A Delsarte–Yudin test of the axes through an eigenspace embedding of the affine polar graph VO⁻(6, 2) as a ground state of (1 − r²)² on ℝP³⁵

N = 64 undirected axes in ℝ³⁶ act as classical particles. Two at an angle θ have the distance r = sin θ. The energy E sums (1 − r²)² over all 2016 pairs, and E₀ is its minimum. The candidate is the axes through the vertices of the affine polar graph VO⁻(6, 2), which is distance-regular with intersection array {27, 16; 1, 12}, projected on the eigenspace 3 of its adjacency matrix and normalized.

Bounds are rounded outwards (lower ones down, upper ones up).

A vertex has 27, 36 others at graph distances 1, 2. The eigenvalue equation for the inner products t_i at distance i reads 27t₁ = 3, 1 + 10t₁ + 16t₂ = 3t₁, so they are 1/9, −1/9. Their squares sum to 16/9 over all vertices, which confirms the dimension 64/(16/9) = 36. For axes these inner products are squared.

With t = cos²θ, a pair has f(t) = t². The zonal polynomials of ℝP³⁵ are P₁ = (36t − 1)/35, P₂ = (1520t² − 228t + 3)/1295, P₃ = (4928t³ − 1680t² + 120t − 1)/3367, … Decimals are calculated from unrounded values, and then rounded.
t | partners n | f | P₁ | P₂ | P₃
1/81 | 63 | 1/6561 | −1/63 | 547/1699299 | 3371/48361131
So E/N = ½ Σ n f = 7/1458. The candidate's structure factors S_k = 1 + Σ n P_k are S₁ = 0, S₂ = 27520/26973, S₃ = 771008/767637, so it's a 1-design. Any configuration's S_k are sums of squares, and for h = Σ c_k P_k,
2E/N = 64c₀ − h(1) + Σ n (f − h) + Σ_(k≥1) c_k S_k.
A bound needs h ≤ f and c₁, c₂, … ≥ 0.

Equality needs h to touch f at the candidate's value of t, tangentially. That takes degree 1, which the design's strength covers. At t = 1/81, f = 1/6561 and f′ = 2/81, so the tangent is h = 7/13122 + (35/1458) P₁. The slack f − h = (t − 1/81)² is nonnegative on [0, 1).

Hence E₀/N ≥ (64c₀ − h(1))/2 = (64 × 7/13122 − 161/6561)/2. Both slack sums vanish exactly on the candidate, so it is a ground state, and 0.00480109 ≤ E₀/N ≤ 0.00480110. Newton's products have no negative coefficient on P₁, P₂, …, so the proof works for every f with nonnegative derivatives: the candidate is universally optimal in Cohn and Kumar's sense.